Casimir bounds for Cu₉ as a 3×3 grid

All 9 sites are Cu²⁺ (s = 1/2). H = Σ J Sᵢ·Sⱼ over 12 bonds (model values, cm⁻¹):
J = 40 on 1–2, 1–4, 2–3, 3–6, 4–7, 7–8
J = −20 on 6–9, 8–9
J = −10 on 2–5, 4–5, 5–6, 5–8
Bound E₀, the lowest of its 512 energies, by splitting H into solvable pieces.

Bounds are rounded outwards (lower ones down, upper ones up). Gaps, the slack and its shares come from the printed numbers.

If H is a sum of pieces, E₀ is at least the sum of their lowest eigenvalues. S(A) sums the spins on the sites A, so S(A)² = Σ s(s+1) + 2Σ Sᵢ·Sⱼ. Two such spins of sizes a and b, coupled to c (written a ⊗ b → c), have S(A)·S(B) = [c(c+1) − a(a+1) − b(b+1)]/2. Images are under (2 4)(3 7)(6 8).

Minimizing each bond, E₀ ≥ −6×40×(1/2)×(1/2 + 1) − 4×10×(1/2)×(1/2) − 2×20×(1/2)×(1/2) = −200. That would need S₁·S(2,4) = −2×0.75 = −1.5, below its minimum −1.

A star is a site with some of its neighbours. A linear program shares the couplings among stars:
  40 S₁·S(2,4) ≥ −40×(1/2)×(1 + 1) = −40
  40 S₃·S(2,6) ≥ −40×(1/2)×(1 + 1) = −40; likewise S₇·S(4,8)
  −10 S₂·S₅ ≥ −10×(1/2)×(1/2) = −2.5; likewise S₄·S₅
  −10 S₅·S₆ ≥ −10×(1/2)×(1/2) = −2.5; likewise S₅·S₈
  −20 S₆·S₉ ≥ −20×(1/2)×(1/2) = −5; likewise S₈·S₉
So E₀ ≥ −40 − 2×40 − 2×2.5 − 2×2.5 − 2×5 = −140. Bicliques such as S(1,5)·S(2,4) gain nothing.

Any state's mean energy bounds E₀ from above. A collinear state with 2, 4, 5, 6, 8, 9 down satisfies every bond and gives −6×10 − 2×5 − 4×2.5 = −80. In a coupled state Sᵢ acts as gᵢS(A) (projection theorem), with g = 1 at first. Joining A to B adds the energy K times the product S(A)·S(B), where K = Σ J gᵢgⱼ over the bonds between them:
  Align S(2,6) to 1: g = 1/2.
  Align S(5,9) to 1: g = 1/2.
  S(2,6) with S₃, 1 ⊗ 1/2 → 1/2: product (0.75 − 2 − 0.75)/2 = −1, K = 2×40×(1/2) = 40, energy −40; g scales by (2 − 1)/0.75 = 4/3 and −1/3.
  S(2,3,6) with S₄, 1/2 ⊗ 1/2 → 1: product (2 − 0.75 − 0.75)/2 = 0.25, K = 0, energy 0; g scales by 1/2 and 1/2.
  S₁ with S(2,3,4,6), 1/2 ⊗ 1 → 1/2: product (0.75 − 0.75 − 2)/2 = −1, K = 40×(1/3) + 40×(1/2) = 100/3, energy −100/3; g scales by (0.75 − 1)/0.75 = −1/3 and 4/3.
  S(1,2,3,4,6) with S₈, 1/2 ⊗ 1/2 → 1: product (2 − 0.75 − 0.75)/2 = 0.25, K = 0, energy 0; g scales by 1/2 and 1/2.
  S(1,2,3,4,6,8) with S₇, 1 ⊗ 1/2 → 1/2: product (0.75 − 2 − 0.75)/2 = −1, K = 40×(1/3) + 40×(1/2) = 100/3, energy −100/3; g scales by (2 − 1)/0.75 = 4/3 and −1/3.
  S(1,2,3,4,6,7,8) with S(5,9), 1/2 ⊗ 1 → 3/2: product (3.75 − 0.75 − 2)/2 = 0.5, K = −2×10×(8/27)×(1/2) − 10×(4/9)×(1/2) − 20×(8/27)×(1/2) − 10×(1/2)×(2/3) − 20×(1/2)×(2/3) = −490/27, energy −245/27.
So E₀ ≤ −40 − 2×100/3 − 245/27 = −3125/27, with S = 3/2.

method | certified E₀ | relative gap to −126.01
12 bonds | ≥ −200.00 | 59%
+ 31 stars | ≥ −140.00 | 11%
+ 4 bicliques | ≥ −140.00 | 11%
+ mixtures of S(A)², S(B)², S(A)·S(B) (0.2 s) | ≥ −140.00 | 11%
SDP, ⟨O†O⟩ ≥ 0 for O linear in the spins (21 moments, <0.1 s) | ≥ −240.01 | 90%
SDP, O quadratic (219 moments, 0.1 s) | ≥ −126.37 | 0.29%
collinear | ≤ −80.00 | 37%
coupled | ≤ −115.74 | 8.2%
diagonalization (blocks ≤ 48, <0.1 s) | −126.02 to −126.01 | 0

Uncertified ⟨Sᵢ·Sⱼ⟩, averaged over images, in the ground state (coupled state in brackets): −0.452 (−0.417) on 1–2, −0.385 (−0.417) on 2–3, 0.181 (0.093) on 2–5, −0.550 (−0.500) on 3–6, 0.191 (0.120) on 5–6, 0.191 (0.120) on 6–9. The last split's slack, −126.01 + 140 = 13.99, divides among its pieces by how far their means in that state (from unrounded correlations) exceed their minima:
piece | mean | minimum | share with images
40 S₃·S(2,6) | −37.4 | −40 | 37%
40 S₁·S(2,4) | −36.2 | −40 | 27%
−20 S₆·S₉ | −3.8 | −5 | 17%
−10 S₂·S₅ | −1.81 | −2.5 | 10%
−10 S₅·S₆ | −1.91 | −2.5 | 8%
Rounding makes the shares total 99%.

Diagonalization finds S = 3/2 for the ground state. It puts other total spins, led by 1/2, above −114.88, so at least 11.13 cm⁻¹ higher.